Bosons with frustrated hopping on the triangular lattice at filling 1/2

Each site of the infinite triangular lattice holds any number of bosons, n = b†b. A site has 6 neighbours.
H = Σ_⟨ij⟩ K_ij + Σ u_i, with K_ij = b_i†b_j + h.c. and u = 15n(n − 1).
Bound e, the lowest energy per site at mean density ⟨n⟩ = 1/2.

Bounds and percentage ranges are rounded outwards (lower ends down, upper ends up). Gaps and other percentages come from the printed numbers.

Anderson's bound writes H as a sum of overlapping cluster Hamiltonians h, each at least its lowest level. Single bonds need no chemical potential here. Each h conserves N = Σ n, so small N can be diagonalized (levels at or near the minimum are rounded down, to certified floors). For the tail of large N, h is bounded by a sum of one-site floors, since ±K_ij ≤ n_i + n_j.
A bond has h = K₁₂ + (1/6)(u₁ + u₂). On |0, 2⟩, |1, 1⟩, |2, 0⟩ it is [5, √2, 0; √2, 0, √2; 0, √2, 5]. For N = 0…2 the lowest levels are 0, −1.0001, −0.702. For whole n the floor is 2.5n² − 3.5n ≥ 3n − 4 on each end, so h ≥ 3N − 8, which is at least 1 from N = 3 on. So e ≥ 3 × (−1.0001) ≥ −3.001.

Trial states bound e from above. The best Gutzwiller product of one-site states that was found has probabilities P(0), P(1), … ≈ 0.503, 0.495, 0.002, <0.001, … with |⟨b⟩| = 0.55; its phases are optimized over a 3-site cell. From its unrounded amplitudes, on-site energy 0.0794 and hopping −0.9072 give e ≤ −0.827. Products of clusters of 2 sites, holding 1/6 of the bonds, give −0.837. Those of 3 sites, holding 1/3 of the bonds, give −0.847.

In the table, a cluster's bonds first have equal weights within a class, each with its share of its ends. Then each u, n and bond gets its own weight. The chemical potential is optimized for every entry. Sectors up to the listed N are certified one by one. Gaps from the reweighted bounds to −0.847 are relative to T = 0.928, the size of the hopping energy in the cluster product.
clusters | sites | N ≤ | states in the largest sector | e ≥ (equal) | e ≥ (reweighted) | gap | seconds
bonds | 2 | 24 | 25 | −3.001 | −3.001 | 232% | 0.1
pairs of adjacent bonds | 3 | 5 | 21 | −2.372 | −2.371 | 164% | 0.07
triangles | 3 | 5 | 21 | −1.090 | −1.090 | 26% | 0.02
two triangles on one bond | 4 | 6 | 84 | −1.508 | −1.088 | 26% | 0.1

Once averaged over the lattice's symmetries, a state has the same ⟨n⟩, ⟨u⟩ and ⟨K⟩ throughout each class, and reweighting exploits that. The optimum of the equally weighted two triangles on one bond has these uncertified averages:
part | averages | its best share of the class's u or K
α: 2 sites of degree 2 | ⟨n⟩ = 0.50, ⟨u⟩ = 0.17 | 0.32
β: 2 sites of degree 3 | ⟨n⟩ = 0.50, ⟨u⟩ = 0.004 | 0.68
4 bonds α–β | ⟨K⟩ = −0.78 | 0.67
1 bond β–β | ⟨K⟩ = 0.47 | 0.33
After reweighting, ⟨u⟩ = 0.08 on sites and ⟨K⟩ = −0.39 on bonds. Leaving the weights of n, of u or of the bonds unoptimized gives −1.089, −1.090 or −1.473. With all weights free, also making equivalent sites agree on every P(n) up to n = 4 adds nothing visible. At the reweighted optimum (−1.088) the 4-site cluster has N = 2, and P(n) ≈ 0.502, 0.495, 0.003, <0.001, … on a site of degree 3, against 0.503, 0.494, 0.003, <0.001, … in the cluster product. Thus −1.088 ≤ e ≤ −0.847, and the Gutzwiller bound is too high by 2.1% to 29% of T.

With the hopping scaled by s, using reweighted two triangles on one bond:
s | e ≥ | Gutzwiller e ≤ | its largest |⟨b⟩|
1/4 | −0.257 | −0.192 | 0.51
1/2 | −0.524 | −0.394 | 0.53
3/4 | −0.801 | −0.605 | 0.54
5/4 | −1.382 | −1.059 | 0.56
3/2 | −1.684 | −1.301 | 0.57
2 | −2.306 | −1.812 | 0.59
As e is concave in s, the true hopping energy at s = 1 is at least (−2.306 + 0.847)/1 = −1.459 and at most (−0.847 + 0.257)/0.75 < −0.786.